Anharmonic zero-point energy of ICl₂⁻

In dimensionless normal coordinates q ∈ ℝ⁴, without rotational and Coriolis terms, model ICl₂⁻ by H = Σωᵢ(pᵢ² + qᵢ²)/2 + V₃ + V₄ + 0.003Σqᵢ⁶, with pᵢ = −i∂ᵢ. In cm⁻¹, ω₁ = 239 (Cl–I stretch), ω₂ = 220 (Cl–I stretch), ω₃ = 100 (bend) and ω₄ = 100 (bend), and

V₃ = −7.4q₁³ − 26q₁q₂² + 3(q₁q₃² + q₁q₄²),
V₄ = 0.27q₁⁴ + 2.2q₁²q₂² − 0.59(q₁²q₃² + q₁²q₄²) + 0.62q₂⁴ − 1.2(q₂²q₃² + q₂²q₄²) + 0.014(q₃⁴ + q₄⁴) + 0.027q₃²q₄².

These are the leading terms, rounded, of a fit to B3LYP/def2-TZVPPD gradients, and the sextic wall is added by hand. Bound the lowest eigenvalue E. All claims are about this model, not about experiment.

Bounds, including any figure marked "at least", are rounded outwards (lower ones down, upper ones up), and the threshold for t is rounded up. Widths and percentages come from the printed numbers.

The wall is needed. Without it, the potential along q = t(1, 0, 1, 0) is 169.5t² − 4.4t³ − 0.306t⁴, negative beyond t = 17.5, so a wave packet moved out there has arbitrarily low energy.

The harmonic ground state has energy 329.5, plus ¾(0.27 + 0.62 + 0.028) + ¼(2.2 − 1.18 − 2.4 + 0.027) = 0.35025 from V₄ and 0.0225 from the wall. So E ≤ 329.87275. At second order, V₃'s mean slopes lower this by 21.1²/478 = 0.931, and its three-quantum states by 0.316 (0.249 from q₁q₂²). The result, 328.626, is no bound.

For polynomials Wᵢ(q), ‖(∂ᵢ + Wᵢ)ψ‖² ≥ 0 says that pᵢ² ≥ ∂ᵢWᵢ − Wᵢ². So E ≥ L if the potential plus Σωᵢ(∂ᵢWᵢ − Wᵢ²)/2 − L is a sum of squares. A semidefinite program finds W and Gram matrices of sizes 10, 6, 6, 2, 6, 2, 2 and 1, which are then made exact and checked. The slack is the distance from L to the best upper bound, 328.635, relative to the 1.24 by which the harmonic state lies above that.

terms in Wᵢ | coefficients | L | slack | time
linear | 5 | 189.0 | 11300% | 200 ms
linear, and qᵢ², qᵢ³ | 10 | 305.6 | 1860% | 100 ms
any quadratic (without qᵢ³) | 12 | 281.7 | 3790% | 200 ms
cubic in qᵢ and one other mode | 28 | 328.46 | 14% | 100 ms
any cubic | 28 | 328.46 | 14% | 100 ms

Ritz's method gives E ≤ 328.946 with up to 2 quanta (15 states), 328.636 with up to 4 quanta (70 states) and 328.635 with up to 6 quanta (210 states). Up to 14 quanta change none of these digits.

The last certificate's largest terms are

W₁ ≈ 0.9988q₁ − 0.0594 − 0.0394q₂² − 0.0308q₁² + 0.0064q₃²
W₂ ≈ 0.9987q₂ − 0.0748q₁q₂ − 0.0022q₂q₃² − 0.0022q₂q₄² + 0.0016q₂³
W₃ ≈ 0.9973q₃ + 0.0145q₁q₃ − 0.0066q₂²q₃ − 0.0028q₁²q₃ + 0.0002q₃³
W₄ ≈ 0.9973q₄ + 0.0145q₁q₄ − 0.0066q₂²q₄ − 0.0028q₁²q₄ + 0.0002q₄³

To first order, −26q₁q₂² calls for 2·(−26)/679 = −0.077 as the coefficient of q₁q₂ in W₂; the optimum has −0.075. The dual program is a relaxation: it minimizes the energy over moments of q that obey just these inequalities. The next table gives the fall in L when one Wᵢ alone is kept linear, and uncertified moments for linear W / cubic W / the best Ritz state.

mode | loss | ⟨q⟩ | ⟨q²⟩ | ⟨q⁴⟩
1 (239) | 16 | 0.033 / 0.089 / 0.088 | 0.644 / 0.512 / 0.511 | 38.37 / 0.67 / 0.79
2 (220) | 23 | 0 | 1.104 / 0.505 / 0.504 | 113.77 / 0.59 / 0.76
3 (100) | <0.01 | 0 | 1.077 / 0.503 / 0.503 | 108.32 / 0.76 / 0.76
4 (100) | <0.01 | 0 | 1.077 / 0.503 / 0.503 | 108.32 / 0.76 / 0.76

Of the first row's slack, the second row (one-mode terms) removes 84%, and the fourth (those and pairs of modes) 99.87%. For this model of ICl₂⁻, 328.46 ≤ E ≤ 328.635, a width of 0.053% of E. The harmonic value 329.5 is too high by at least 0.86, and the second-order one is not excluded. With the wall raised from 0.003, the same methods give [328.57, 328.69] (width 0.12) at 0.009 and [328.71, 328.85] (width 0.14) at 0.03.

Gaps and ratios use the printed bounds unless stated. Intermediate decimals and uncertified values are each rounded from full precision, but the second-order result uses the printed terms. The final lower bound is the row 'any cubic', and needs its whole certificate, not just the terms printed.